The order of the low levels of BeLi⁵⁺ at R = 2 bohr

Two electrons move in the continuum around fixed nuclei: Be and Li are a distance R apart, where R = 2. In atomic units Ĥ = h₁ + h₂ + 1/r₁₂, with h = −∇²/2 − 4/r_Be − 3/r_Li. Energies omit the nuclear repulsion, 12/2 = 6. The point group is C∞v, of whose rotations about the z axis only multiples of 45° are used to sort the states. Levels are numbered 1¹Σ⁺, 2¹Σ⁺, … in each sector. How much of their order can be proved?

Bounds are rounded outwards (lower ones down, upper ones up). Gaps come from the printed numbers.

The states of h below −1.1 are counted by the eigenvalues above 1 of its Birman–Schwinger kernel. Expanding that in 1300 Sturmians, with a bound on the rest, shows that eigenvalue number 32 is at most 0.978, so there are only 31: 11×σ + 6×π + 3×δ + φ. Gaussian orbitals |i⟩ approximate those, and 4×σ + 2×π more allow for correlation. Bounds on their residuals prove h ≥ Σ eᵢ|i⟩⟨i| − 1.1(1 − P), where P projects on all 39. These are the main ones used below, with their radius about the centre of charge, their mean inverse distance from each kind of centre (which shows where they sit) and their e:

orbital | √⟨r²⟩ | ⟨1/r_Be⟩ | ⟨1/r_Li⟩ | e
1σ | 0.948 | 4.00 | 0.50 | −9.512
2σ | 1.23 | 0.52 | 2.96 | −6.531
3σ | 1.11 | 1.06 | 0.94 | −3.811
1π | 1.41 | 0.96 | 0.58 | −3.493
4σ | 1.9 | 1.05 | 0.39 | −3.103
2π | 1.8 | 0.63 | 0.79 | −2.696
5σ | 2.3 | 0.42 | 0.83 | −2.509

Without repulsion a configuration has its bare energy, the sum of its e. A state with an electron outside P is only known to lie above −9.512 − 1.1 = −10.612, a ceiling on every bound from these orbitals. Bazley's projection restores part of the repulsion: by Cauchy–Schwarz, 1/r₁₂ is at least the operator that is (Q r₁₂ Q)⁻¹ on a set Q of configurations and 0 elsewhere, so that replacement lowers every level. Here Q holds all 1521 products, and the true Ĥ in the same space gives upper bounds (10 s). Each gap is relative to the level's distance below the one-electron ion at −9.506.

level | leading configuration (uncertified) | its bare energy | lower | upper | gap
1¹Σ⁺ | (1σ)² 97% | −9.512 − 9.512 = −19.024 | −16.901 | −16.661 | 3.4%
1³Σ⁺ | 1σ 2σ over 99% | −9.512 − 6.531 = −16.043 | −15.527 | −15.516 | 0.18%
2¹Σ⁺ | 1σ 2σ 99% | −9.512 − 6.531 = −16.043 | −15.520 | −15.506 | 0.23%
2³Σ⁺ | 1σ 3σ 97% | −9.512 − 3.811 = −13.323 | −12.507 | −12.481 | 0.87%
3¹Σ⁺ | 1σ 3σ 94% | −9.512 − 3.811 = −13.323 | −12.404 | −12.337 | 2.4%
1³Π | 1σ 1π 90% | −9.512 − 3.493 = −13.005 | −12.234 | −12.210 | 0.89%
1¹Π | 1σ 1π 84% | −9.512 − 3.493 = −13.005 | −12.198 | −12.161 | 1.4%
3³Σ⁺ | 1σ 4σ 87% | −9.512 − 3.103 = −12.615 | −11.845 | −11.816 | 1.3%
4¹Σ⁺ | 1σ 4σ 63% | −9.512 − 3.103 = −12.615 | −11.785 | −11.736 | 2.2%
4³Σ⁺ | 1σ 5σ 89% | −9.512 − 2.509 = −12.021 | −11.623 | −11.607 | 0.76%
2³Π | 1σ 2π 88% | −9.512 − 2.696 = −12.208 | −11.618 | −11.585 | 1.6%
5¹Σ⁺ | 1σ 5σ 64% | −9.512 − 2.509 = −12.021 | −11.602 | −11.564 | 1.8%
2¹Π | 1σ 2π 81% | −9.512 − 2.696 = −12.208 | −11.583 | −11.530 | 2.6%

The same calculation puts every other level at −11.494 or above, so exactly 5·1 + 2·2 + 4·3 + 2·6 = 33 states lie lower, counting each level's spin and spatial degeneracy. The proved order is 1¹Σ⁺ < {1³Σ⁺, 2¹Σ⁺} < 2³Σ⁺ < 3¹Σ⁺ < 1³Π < 1¹Π < 3³Σ⁺ < 4¹Σ⁺ < {4³Σ⁺, 2³Π, 5¹Σ⁺, 2¹Π}, with chains of overlapping enclosures in braces. Within braces, 4³Σ⁺ lies below 5¹Σ⁺ and 2¹Π; 2³Π lies below 2¹Π. Repulsion puts 4³Σ⁺ below 2¹Π, although 1σ 5σ starts 0.187 above 1σ 2π.

Separate Temple–Lehmann bounds with correlated Gaussians narrow 1¹Σ⁺ to [−16.676172, −16.6761501], 1³Σ⁺ to [−15.5171381, −15.5170789], 2¹Σ⁺ to [−15.507698, −15.507643] and 1³Π to [−12.21421, −12.21315]. That sharpens the order to 1¹Σ⁺ < 1³Σ⁺ < 2¹Σ⁺ < 2³Σ⁺ < 3¹Σ⁺ < 1³Π < 1¹Π < 3³Σ⁺ < 4¹Σ⁺ < {4³Σ⁺, 2³Π, 5¹Σ⁺, 2¹Π}. Within braces, 4³Σ⁺ lies below 5¹Σ⁺ and 2¹Π; 2³Π lies below 2¹Π.

Where one configuration makes up at least half of both a triplet and a singlet of the same symmetry, the best of these enclosures test Hund's rule. The means are those of the pure configuration in each spin:

configuration | levels | ⟨r₁₂⟩ | ⟨1/r₁₂⟩ | singlet − triplet | lower level
1σ 2σ | 1³Σ⁺, 2¹Σ⁺ | 2.02, 2.01 | 0.522, 0.529 | [0.0093809, 0.0094951] | triplet
1σ 3σ | 2³Σ⁺, 3¹Σ⁺ | 1.38, 1.32 | 0.877, 1.06 | [0.077, 0.170] | triplet
1σ 1π | 1³Π, 1¹Π | 1.39, 1.33 | 0.874, 0.998 | [0.01515, 0.05321] | triplet
1σ 4σ | 3³Σ⁺, 4¹Σ⁺ | 1.42, 1.38 | 0.847, 1.02 | [0.031, 0.109] | triplet
1σ 5σ | 4³Σ⁺, 5¹Σ⁺ | 2.80, 2.80 | 0.403, 0.413 | [0.005, 0.059] | triplet
1σ 2π | 2³Π, 2¹Π | 2.06, 2.04 | 0.599, 0.647 | [0.002, 0.088] | triplet